A spin-6 Bose gas with collision energies 0, 2, 5, 0, 3, 0, 2: bounds for all particle numbers

N bosons of spin f = 6 share one spatial mode, so each has 13 states. With n_F the number of pairs of total spin F = 0, 2, 4, 6, 8, 10, 12,
H = 2 n₂ + 5 n₄ + 3 n₈ + 2 n₁₂.
Bound the ground-state energy E_N for every N, and the energy per pair e = lim 2E_N/N².

Bounds are rounded outwards (lower ones down, upper ones up). Pair fractions are rounded to sum to 1.

The energy per pair is linear in the fractions x_F of pairs with each F, and any condensate bounds it from above. In one Zeeman state the x_F are squared Clebsch–Gordan coefficients, and the energies are about 2 for |6⟩, 1.043 for |5⟩, 1.835 for |4⟩, 1.261 for |3⟩, 2.111 for |2⟩, 1.907 for |1⟩ and 1.732 for |0⟩. The lowest has x = (0, 0, 0, 0, 0, 11/23, 12/23). Among all superpositions of two Zeeman states, the following have the two lowest interior minima. The state √p |5⟩ + √(1 − p) |0⟩ has at most (24/23) p² + 1.7321 (1 − p)² + (112/437) p(1 − p), which is at most 0.711 at p = 0.637. The state √p |3⟩ + √(1 − p) |−3⟩ has at most (3856/3059) p² + (3856/3059) (1 − p)² + 1.2138 p(1 − p), which is at most 0.934 at p = 1/2. Varying all 13 amplitudes gives e ≤ 0.346, with x ≈ (0.0769, 0, 0, 0.3746, 0, 0.3760, 0.1725).

For k = 1, …, 12, the rank-k multipole's square, N + 2 Σ R_k(F) n_F with the 6j symbol R_k(F) = 13{6 6 F; 6 6 k}, isn't negative. So G_k = Σ R_k(F) x_F ≥ −1/(N − 1), which tends to 0. Minimizing over the x_F under such conditions bounds e from below. Start from e ≥ 0 at x₀ = 1, and each time impose the violated one that gains most. Only the closest runners-up are named, and bounds come from the unrounded minima.
1. G₁ = (−42 x₀ − 39 x₂ − 32 x₄ − 21 x₆ − 6 x₈ + 13 x₁₀ + 36 x₁₂)/42 is −1 there. Imposing G₁ ≥ 0 gains nothing, but moves the minimum to x₆ = 13/34 and x₁₀ = 21/34.
2. G₃ = (−308 x₀ − 184 x₂ + 19 x₄ + 140 x₆ + 58 x₈ − 132 x₁₀ + 121 x₁₂)/308 is −1/11 there. Imposing G₃ ≥ 0 gives e ≥ 0.128, at x₆ = 275/646, x₁₀ = 399/782 and x₁₂ = 28/437. In its place, G₂ (which was −0.27) would give 0.046, G₄ (which was −0.12) would give no gain and G₈ (which was −0.050) would give no gain.
3. G₂ = (770 x₀ + 609 x₂ + 280 x₄ − 105 x₆ − 370 x₈ − 275 x₁₀ + 484 x₁₂)/770 is −0.2 there. Imposing G₂ ≥ 0 gives e ≥ 0.345, at x₀ ≈ 0.077, x₆ ≈ 0.375, x₁₀ ≈ 0.376 and x₁₂ ≈ 0.172. In its place, G₄ (which was −0.12) would give 0.345.
All 12 now hold. As Σ x_F = 1,
2 x₂ + 5 x₄ + 3 x₈ + 2 x₁₂ = 1960/5681 + (5040/5681) G₁ + (3080/5681) G₃ + (6160/5681) G₂ + (850/437) x₂ + (27855/5681) x₄ + (957/299) x₈,
so for every N, (1960/5681) N(N − 1) − (14280/5681) N ≤ 2E_N ≤ 0.346 N(N − 1).

Before rounding, the two sides agree within 10⁻⁵, so no condensate beats the best one found by more than that, while the mean over all pair states is 12/7. Unrounded, the best condensate has, for k ≤ 8, G₁ ≈ 0, G₂ ≈ 0, G₃ ≈ 0, G₄ ≈ 0, G₅ ≈ 0, G₆ ≈ 0.37, G₇ ≈ 0, G₈ ≈ 0.

At finite N, the bounds on E_N are:
N | ≥ (same certificate) | ≥ (linear program at this N) | ≤ (diagonalization) | ≤ (condensate)
4 | −3.0 | 0.0 | 0.5 | 2.1
5 | −2.9 | 0.0 | 1.6 | 3.5
6 | −2.4 | 0.0 | 2.6 | 5.2
8 | −0.4 | 0.0 | 6.2 | 9.7
9 | 1.1 | 1.1 | 8.5 | 12.5